An electron in a ring with a magnetic field: local-energy bounds

In effective atomic units, H = ½(−i∇ + A)² acts in the 2D continuum region 3 < r < 6, with ψ = 0 on both walls. The vector potential A_φ = 0.05r describes a uniform field B = 0.1. States go as e^(imφ). Bound E, the lowest level with m = −1, from both sides. Levels are counted within that sector.

Bounds, including intermediate ones, are rounded outwards (lower ones down, upper ones up). Gaps and shortfalls come from the printed numbers.

Here ½(m/r + A_φ)² = 0.5/r² − 0.05 + 0.00125r². Since −0.05 + 0.00125r² ≥ −0.0388, and the lowest level without it is at least 0.5676, E ≥ 0.5288.

Put r = 3 + 3x and write the radial function as f(x). On 0 < x < 1,
  Hf = [−(400 + 800x + 400x²)f″ − (400 + 400x)f′ + (121 − 396x + 126x² + 324x³ + 81x⁴)f]/(7200 + 14400x + 7200x²).
The boundary conditions are f(0) = 0 and f(1) = 0. If f > 0 inside, E lies between the extremes of the local energy e = Hf/f (Barta). For e to stay finite, f needs f″(0) = −f′(0) and f″(1) = −½f′(1).

For f = a₀ + a₁x + a₂x² + a₃x³ + a₄x⁴ that means a₀ = 0, a₁ + 2a₂ = 0, a₀ + a₁ + a₂ + a₃ + a₄ = 0 and a₁ + 6a₂ + 15a₃ + 28a₄ = 0, so f = 26x − 13x² − 32x³ + 19x⁴ = x(1 − x)(26 + 13x − 19x²). Then e = (33582 + 70159x + 39143x² + 5862x³ + 1308x⁴ − 1701x⁵ − 513x⁶)/(62400 + 156000x + 79200x² − 60000x³ − 45600x⁴), which is least near x = 0.27 and greatest at x = 1, so 0.509 ≤ E ≤ 0.77.

Degree 5 allows:
  f = x(1 − x)(6 + 3x − 7x² + 2x³) = 6x − 3x² − 10x³ + 9x⁴ − 2x⁵,
  f′ = 6 − 6x − 30x² + 36x³ − 10x⁴,
  f″ = −6 − 60x + 108x² − 40x³,
  (7200 + 14400x + 7200x²)·Hf = 29526x + 18861x² − 48066x³ − 14985x⁴ + 14448x⁵ − 1557x⁶ + 1854x⁷ + 81x⁸ − 162x⁹,
  e = (9842 + 16129x + 107x² − 4888x³ − 72x⁴ − 591x⁵ + 27x⁶ + 54x⁷)/(14400 + 36000x + 12000x² − 21600x³ − 7200x⁴ + 4800x⁵).
Expand both polynomials in x^j(1 − x)^(7 − j):
j | numerator | denominator | ratio
0 | 9842 | 14400 | 0.683
1 | 85023 | 136800 | 0.622
2 | 303563 | 530400 | 0.572
3 | 582052 | 1082400 | 0.538
4 | 648496 | 1250400 | 0.519
5 | 419552 | 816000 | 0.514
6 | 145280 | 278400 | 0.522
7 | 20608 | 38400 | 0.537
The denominators are positive, so f has no other zero and e is a weighted mean of the ratios. Rows 5 and 0, rounded outwards, prove 0.514 ≤ E ≤ 0.684.

Degree 10 does better:
  f = x(1 − x)(2264 + 1132x − 1690x² − 766x³ + 628x⁴ + 133x⁵ − 99x⁶ − 16x⁷ + 10x⁸) = 2264x − 1132x² − 2822x³ + 924x⁴ + 1394x⁵ − 495x⁶ − 232x⁷ + 83x⁸ + 26x⁹ − 10x¹⁰,
  f′ = 2264 − 2264x − 8466x² + 3696x³ + 6970x⁴ − 2970x⁵ − 1624x⁶ + 664x⁷ + 234x⁸ − 100x⁹,
  f″ = −2264 − 16932x + 11088x² + 27880x³ − 14850x⁴ − 9744x⁵ + 4648x⁶ + 1872x⁷ − 900x⁸,
  (7200 + 14400x + 7200x²)·Hf = 8857944x + 13274484x² − 10949526x³ − 23245380x⁴ + 2289414x⁵ + 12212085x⁶ + 228786x⁷ − 2789955x⁸ − 188820x⁹ + 283689x¹⁰ + 15336x¹¹ + 13887x¹² − 1134x¹³ − 810x¹⁴,
  e = (2952648 + 7377476x + 3727634x² − 4020826x³ − 3257688x⁴ + 813007x⁵ + 889269x⁶ − 40716x⁷ − 103656x⁸ − 9093x⁹ − 3981x¹⁰ + 648x¹¹ + 270x¹²)/(5433600 + 13584000x + 6811200x² − 7233600x³ − 6225600x⁴ + 1495200x⁵ + 1908000x⁶ − 194400x⁷ − 290400x⁸ + 9600x⁹ + 24000x¹⁰).
Expand both polynomials in x^j(1 − x)^(12 − j):
j | numerator | denominator | ratio
0 | 2952648 | 5433600 | 0.5434055
1 | 42809252 | 78787200 | 0.5433529
2 | 279754638 | 514852800 | 0.5433682
3 | 1088599254 | 2003390400 | 0.5433785
4 | 2807142708 | 5166168000 | 0.5433704
5 | 5050382143 | 9294756000 | 0.5433582
6 | 6497059474 | 11957241600 | 0.5433577
7 | 6019568337 | 11078227200 | 0.5433693
8 | 3985755788 | 7335168000 | 0.5433762
9 | 1839412016 | 3385236000 | 0.5433630
10 | 561766304 | 1033900800 | 0.5433464
11 | 101985280 | 187689600 | 0.5433720
12 | 8324992 | 15321600 | 0.5433500
Rows 10 and 0 prove 0.5433464 ≤ E ≤ 0.5434055.

The next level in the sector is Δ ≈ 1.65 higher. Polynomials fitted to flatten e about a numerical solution's energy, checked exactly, give:
degree | lower | upper | gap/Δ | seconds
6 | 0.537 | 0.550 | 0.0079 | 0.008
8 | 0.54327 | 0.54347 | 1.2e-4 | 0.01
10 | 0.5433636 | 0.5433675 | 2.4e-6 | 0.02
12 | 0.543365535 | 0.543365592 | 3.5e-8 | 0.02

At E ≈ 0.5434 the eigenfunction's series begins x − 0.5x² − 1.25x³ + 0.407x⁴ + 0.622x⁵, and f/2264 begins x − 0.5x² − 1.25x³ + 0.408x⁴ + 0.616x⁵. The printed f of degree 10 has ⟨r⟩ ≈ 4.499, against 4.499 for the eigenfunction (both uncertified). Its bounds are 3.6e-5 Δ apart, while its mean energy agrees with E to 1e-8 Δ. The comparison bound falls short of the best upper bound by 0.0088 Δ (potential's minimum).

Local-energy bounds on the same level with ∂ψ/∂r = −σψ at r = 6:
σ | lower | upper
0 | 0.1062 | 0.1063
0.2 | 0.1712 | 0.1713
2 | 0.4017 | 0.4018
∞ (ψ = 0) | 0.5433 | 0.5434